The monomer–dimer gas on a three-dimensional net with coordination 7

The infinite net has sites A and B in each cell (r₁,r₂,r₃). The bonds are A–A(0,0,1), A–B, A–B(−1,0,0), A–B(0,1,0), A–B(0,0,−1), A–B(−1,1,−1), B–B(1,0,0) and their translates, where a bare letter means cell 0. Dimers cover bonds, no two sharing a site, with activity z = 2. Bound the pressure p = lim (ln Z)/N per site.

Bounds are rounded outwards (lower ones down, upper ones up), and the gaps between them come from the printed numbers.

By Heilmann–Lieb the matching polynomial's roots are real, with squares x ≤ 4(7 − 1) = 24. So p is the mean of g(x) = ½ ln(1 + 2x), whose derivatives alternate in sign. By Godsil, ⟨xᵏ⟩ counts closed walks of length 2k on the tree of self-avoiding paths.

From any site, the paths of 1, 2, … steps number 7, 42, 246, 1438, 8344, and the closed walks of 2, 4, … steps 7, 7² + 7×6 = 91, 7³ + 2×7×42 + 7×6² + 246 = 1429, then 24659 and 450497.
With two rings of 3 bonds per cell, the mean first departs from that on the tree of all non-reversing paths at k = 3: 1435 − 6×2/2 = 1429.

For k = 0, 1, …, the moments mₖ = ⟨xᵏ⟩ begin 1, 7, 91, 1429, 24659, 450497, 8551729, 166867967. The means of (24 − x)xᵏ begin 17, 77, 755, 9637, 141319, 2260199.

A Gauss, Radau or Lobatto rule replaces the spectrum by a few weighted nodes with the same moments up to order K, fixing none, one or both ends of x's range as nodes. The others are the roots of a polynomial that is orthogonal under the weight which vanishes at those ends. The rule integrates a Hermite interpolant of g, whose remainder has one sign, so rules with a node at 0 give lower bounds and the others upper bounds.
K = 1: Lobatto gives (17/24) g(0) + (7/24) g(24), so p ≥ 0.567.
   Gauss gives g(7), so p ≤ 1.355.
K = 2: Radau gives (6/13) g(0) + (7/13) g(13), so p ≥ 0.887.
   Radau gives (289/331) g(77/17) + (42/331) g(24) ≈ 1.008 + 0.247, so p ≤ 1.255.
K = 3: Lobatto gives 0.3811 g(0) + 0.55323 g(755/77) + (287/4372) g(24) ≈ 0 + 0.8370 + 0.1277, so p ≥ 0.964.
   Gauss, from the roots of 7x² − 132x + 287, gives 0.6755 g((66 − √2347)/7) + 0.3245 g((66 + √2347)/7) ≈ 0.606 + 0.571, so p ≤ 1.177.
K = 4: Radau, from the roots of 861x² − 21287x + 100964, gives 0.30017 g(0) + 0.48838 g(6.399) + 0.21145 g(18.32) ≈ 0 + 0.6409 + 0.3836, so p ≥ 1.024.
   Radau, from the roots of 3453x² − 52847x + 86012, gives 0.590385 g(1.8516) + 0.372043 g(13.45) + 0.0375720 g(24) ≈ 0.4570 + 0.6192 + 0.0731, so p ≤ 1.150.
K = 5: Lobatto, from the roots of 43006x² − 901407x + 3456019, gives 0.2630 g(0) + 0.45223 g(5.0514) + 0.26191 g(15.909) + 0.022873 g(24) ≈ 0 + 0.54430 + 0.45716 + 0.04451, so p ≥ 1.045.
   Gauss, from the roots of 15153x³ − 462921x² + 3441692x − 3619670, gives 0.4917 g(1.255) + 0.3622 g(9.730) + 0.1461 g(19.56) ≈ 0.309 + 0.547 + 0.270, so p ≤ 1.126.

Gaps are relative to the last row's midpoint, p ≈ 1.09, and K = 9 is skipped.
K | p ≥ | p ≤ | gap/p
6 | 1.064 | 1.115 | 4.7%
7 | 1.072 | 1.106 | 3.1%
8 | 1.079 | 1.102 | 2.1%
10 | 1.085 | 1.096 | 1.0%
These rules and 10 exact moments took 2 s. The Mayer series begins 7 − 91 + 5716/3 − 49318 ≈ −47497, with growing terms. Over a range of z, K = 8 gives:
z | p ≥ | p ≤
1/2 | 0.6073 | 0.6089
1 | 0.8305 | 0.8377
2 | 1.079 | 1.102
4 | 1.344 | 1.394
8 | 1.619 | 1.709
20 | 1.989 | 2.146

The covered share of the sites is ρ = ⟨zx/(1 + zx)⟩. Its derivatives in x alternate too, and the rules without the top node are Padé approximants. These are the first few.
ρ ≤ 7z/(1 + 7z) ≤ 0.9334
ρ ≥ 7z/(1 + 13z) ≥ 0.5185
ρ ≤ (49z + 287z²)/(7 + 132z + 287z²) ≤ 0.8781
ρ ≥ (6027z + 70658z²)/(861 + 21287z + 100964z²) ≥ 0.6588
ρ ≤ (106071z + 1861524z² + 3619670z³)/(15153 + 462921z + 3441692z² + 3619670z³) ≤ 0.8386
K = 10 gives 0.759 ≤ ρ ≤ 0.794. The Bethe approximation, which ignores rings, gives p ≈ 1.0918, and that is not excluded by the bounds. As z → ∞, the upper rule for ½⟨ln x⟩ puts the entropy of close-packed dimers at most 0.6098 per site, where the Brègman–Kahn–Lovász bound ln(7!)/14 is 0.6090.